The least kinetic energy at given moments

A state of a particle in four dimensions has ⟨r²⟩ = 59/23, ⟨r⁴⟩ = 381/46, ⟨r⁶⟩ = 726/23, ⟨r⁸⟩ = 3165/23 and ⟨r¹⁰⟩ = 15480/23. Bound the least possible value T of ‖∇ψ‖² for such a state, with ‖ψ‖ = 1.

Bounds are rounded outwards (lower ones down, upper ones up). Gaps and percentages come from the rounded numbers as printed.

Every real W(r) gives T ≥ ⟨div W − W²⟩, where div W = W′ + 3W/r. For W = ΣaᵢWᵢ that is a·b − a·Ma, with bᵢ = ⟨div Wᵢ⟩ and Mᵢⱼ = ⟨WᵢWⱼ⟩, and it is largest at Ma = b/2.

Take W₁ = r:
  b₁ = 4
  M₁₁ = ⟨r²⟩ = 59/23
The best field is W = 46r/59, so T ≥ ((46/59)·4)/2 = 92/59 > 1.5593.

Add W₂ = r³:
  b₂ = ⟨6r²⟩ = 354/23
  M₁₂ = ⟨r⁴⟩ = 381/46
  M₂₂ = ⟨r⁶⟩ = 726/23
The best field is W = 448r³/1745 − 86r/1745, so T ≥ (−(86/1745)·4 + (448/1745)·(354/23))/2 = 15068/8027 > 1.8771.

Add W₃ = r⁵:
  b₃ = ⟨8r⁴⟩ = 1524/23
  M₁₃ = ⟨r⁶⟩ = 726/23
  M₂₃ = ⟨r⁸⟩ = 3165/23
  M₃₃ = ⟨r¹⁰⟩ = 15480/23
The best field is W = −21495r⁵/684842 + 167456r³/342421 − 141463r/342421, so T ≥ (−(141463/342421)·4 + (167456/342421)·(354/23) − (21495/684842)·(1524/23))/2 > 1.8973.

The given moments are those of ψ = (1 + r⁴)φ with φ = e^(−r²), as follows from ⟨rⁿ⁺²⟩/⟨rⁿ⟩ = (n + 4)/4 under φ². In those averages
  norm = ⟨r⁸ + 2r⁴ + 1⟩ = 15/2 + 3 + 1 = 23/2
  kinetic = ⟨4r¹⁰ − 16r⁸ + 24r⁶ − 16r⁴ + 4r²⟩ = 90 − 120 + 72 − 24 + 4 = 22
so T ≤ 22/(23/2) = 44/23 < 1.9131.

So 1.8973 ≤ T ≤ 1.9131, a gap of 0.83% of the upper bound. The successive lower bounds 1.5593, 1.8771 and 1.8973 reach 82%, 98.1% and 99.17% of it.